Casimir inequalities for the spin-1 Heisenberg sawtooth chain

Each cell n ∈ ℤ has spins aₙ and bₙ of length 1 (ħ = 1), and

H = Σₙ [aₙ·bₙ + bₙ·aₙ₊₁ + aₙ·aₙ₊₁].

Bound the ground-state energy per cell, e, in exact rationals by adding angular momenta.

Bounds and percentage ranges are rounded outwards (lower ends down, upper ends up), but a fraction's decimal after ≈ is rounded to the nearest. The gap and percentages come from the printed bounds.

Averaged over n, let x = ⟨aₙ·bₙ + bₙ·aₙ₊₁⟩/2 and y = ⟨aₙ·aₙ₊₁⟩, so that e = 2x + y. A block here is two groups of spins, with one coupling inside each and one between them. The pairs in a group of total length A add up to [A(A + 1) − Σs(s + 1)]/2, and groups of lengths A ≥ B have a scalar product in [−B(A + 1), AB]. A block's lowest level, averaged over its images under the lattice's symmetries, is a linear inequality on the means, and a linear program combines these.

Single bonds give x ≥ −2 and y ≥ −2, so e ≥ −4 − 2 = −6.

Blocks of three spins:
- (a₁ + b₁ + a₂)² ≥ 0 puts its three pairs' sum at or above (0 − 3×2)/2, so 2x + y ≥ −3 (the last optimum had −6).
Then e = (2x + y) ≥ −3. An optimal point is x = −1, y = −1. Such blocks of four, five or six gain nothing in x and y alone.

Bring in the uncoupled p = ⟨bₙ·bₙ₊₁⟩, q = ⟨aₙ·bₙ₊₁ + bₙ·aₙ₊₂⟩/2 and r = ⟨aₙ·aₙ₊₂⟩, which must cancel in the end:
- With a₁ + a₂ of length 0, 1 or 2, 2 b₁·(a₁ + a₂) + a₁·a₂ is at least 0 − 2 = −2, −4 − 1 = −5 or −6 + 1 = −5, so 4x + y ≥ −5.
- With a₁ + b₁ + b₂ + a₃ of length 0, 1, 2, 3 or 4, 2 a₂·(a₁ + b₁ + b₂ + a₃) + a₁·b₁ + a₁·b₂ + a₁·a₃ + b₁·b₂ + b₁·a₃ + b₂·a₃ is at least −4, −7, −7, −6 or −4, so 6x + 4y + p + 2q + r ≥ −7.
- With a₁ + b₁ and b₂ + a₃ of lengths (0, 0), (0, 1), (0, 2), (1, 0), (1, 1), (1, 2), (2, 0), (2, 1) or (2, 2), −3 (a₁ + b₁)·(b₂ + a₃) + a₁·b₁ + 3 b₂·a₃ is at least −8, −5, 1, −7, −7, −4, −5, −8 or −8, so 4x − 3p − 6q − 3r ≥ −8.
Then e = (1/13)(4x + y) + (3/13)(6x + 4y + p + 2q + r) + (1/13)(4x − 3p − 6q − 3r) ≥ −5/13 − 21/13 − 8/13 = −34/13 ≈ −2.6154. An optimal point is x = −31/26, y = −3/13, p = 1, q = −5/13, r = 11/13.

All two-group blocks of up to six among seven consecutive spins (ordered a₁, b₁, a₂, …), with 9 unknowns, stay at −34/13. The uncoupled p, q and r were picked with hindsight, by trying subsets of the means in this program's certificate.

From above, take products of blocks in which two groups at full length are coupled to their least total spin. The projection theorem gives the moments, and a bond between blocks has their product. Periods of 1, 2, 3 and 4 cells were searched.
- Single spins, repeated every cell: point a₁ up and b₁ down. Then x = −1 and y = 1, so e ≤ −1.
- Pairs, repeated every cell: couple a₁ with b₁ to a singlet, so that ⟨a₁·b₁⟩ = −2. Then x = (−2 + 0)/2 = −1 and y = 0, so e ≤ −2.
- Up to five spins: nothing lower was found.

Numerically, locally translation-invariant density matrices on 7 spins certify e ≥ −2.351 (0.5 s for the best cluster tried), and a matrix-product state of bond dimension 32 certifies e ≤ −2.339 (1 s). The gap between the rational bounds −34/13 and −2 is 0.615, about 26% of |e| ≈ 2.339. By the numerical bounds, the rational lower bound's own error is 42 to 45% of that gap.

The matrix-product state has x = −1.086, y = −0.167, p = 0.106, q = 0.318 and r = −0.142 (uncertified). Its excess over −34/13 is the sum of each inequality's slack times its multiplier:

inequality | slack | multiplier | product
4x + y ≥ −5 | 0.489 | 1/13 | 0.038
6x + 4y + p + 2q + r ≥ −7 | 0.416 | 3/13 | 0.096
4x − 3p − 6q − 3r ≥ −8 | 1.856 | 1/13 | 0.143

These products, from the rounded means, add up to 0.277.

With coupling J on the y bonds, e = 2x + Jy. Keep to coupled pairs. Other blocks then matter too:
- a₁·a₂ ≤ 1×1, so y ≤ 1.
- With a₁ + a₂ of length 0, 1 or 2, b₁·(a₁ + a₂) + 2 a₁·a₂ is at least 0 − 4 = −4, −2 − 2 = −4 or −3 + 2 = −1, so x + y ≥ −2.
- a₂·(a₁ + a₃) ≥ −1×(2 + 1), so y ≥ −3/2.

J | optimal x, y | e ≥
0 to 1/2 | −3/2, 1 | −3 + J
1/2 to 2 | −1, −1 | −2 − J
2 to 4 | −1/2, −3/2 | −1 − (3/2)J